A Delsarte–Yudin test of the axes through the tensor product of simplices with 3, 4 and 5 vertices as a ground state of 1/r³ on ℝP²³

N = 60 undirected axes in ℝ²⁴ act as classical particles. Two at an angle θ have the distance r = sin θ. The energy E sums 1/r³ over all 1770 pairs, and E₀ is its minimum. The candidate is the axes through the tensor products of unit vectors to the vertices of regular simplices of 3, 4 and 5 points.

Bounds are rounded outwards (lower ones down, upper ones up). Unlike other decimals, differences from a bound (also as percentages) use its printed value, and shares of the slack are rounded so that they add up.

Inner products multiply. Changing a factor contributes −1/2, −1/3 and −1/4 respectively, in 2, 3 and 4 ways. For axes these inner products are squared.

With t = cos²θ, a pair has f(t) = 1/(1 − t)^(3/2). The zonal polynomials of ℝP²³ are P₁ = (24t − 1)/23, P₂ = (728t² − 156t + 3)/575, P₃ = (1792t³ − 840t² + 84t − 1)/1035, … Decimals are calculated from unrounded values, and then rounded.
t | partners n | f | P₁ | P₂ | P₃
1/576 | 24 | 1.00261 | −1/24 | 197/41472 | −5561/6718464
1/144 | 12 | 1.01051 | −5/138 | 5059/1490400 | −0.00044114
1/64 | 8 | 1.0239 | −5/184 | 379/294400 | 13/117760
1/36 | 6 | 1.04316 | −1/69 | −5/3726 | 211/301806
1/16 | 4 | 1.10165 | 1/46 | −5/736 | 1/736
1/9 | 3 | 1.19324 | 5/69 | −433/46575 | 307/754515
1/4 | 2 | 1.5396 | 5/23 | 19/1150 | −1/230
So E/N = ½ Σ n f = 30.8522. The candidate's structure factors S_k = 1 + Σ n P_k are S₁ = 0, S₂ = 1253/1104, S₃ = 524675/536544, so it's a 1-design. Any configuration's S_k are sums of squares, and for h = Σ c_k P_k,
2E/N = 60c₀ − h(1) + Σ n (f − h) + Σ_(k≥1) c_k S_k.
A bound needs h ≤ f and c₁, c₂, … ≥ 0.

With S₁ = 0 the 59 partners have the mean t = 3/118, so Jensen's inequality suggests a tangent nearby. At t = 1/30, f = 1.05217 and f′ = 1.63267, so the tangent is h = 1.06577 + 1.56465 P₁. The slack f − h = (t − 1/30)² f⁽²⁾(ξ)/2 is nonnegative, like every derivative of f. Hence E₀/N ≥ (60c₀ − h(1))/2 ≈ (60 × 1.06577 − 2.63042)/2, and
30.657 ≤ E₀/N ≤ 30.853.

These bounds differ by 0.196, which is 23% of the 0.835 saved over random positions. Of the slack, 12.6% comes from t = 1/576, 4.4% from t = 1/144, 1.3% from t = 1/64, 0.1% from t = 1/36, 1.9% from t = 1/16, 10.9% from t = 1/9 and 68.8% from t = 1/4. The candidate is not a ground state: numerical descent reaches a verified E/N ≤ 30.667, which is below the candidate's E/N by 0.185, or 94% of the gap. So 30.657 ≤ E₀/N ≤ 30.667.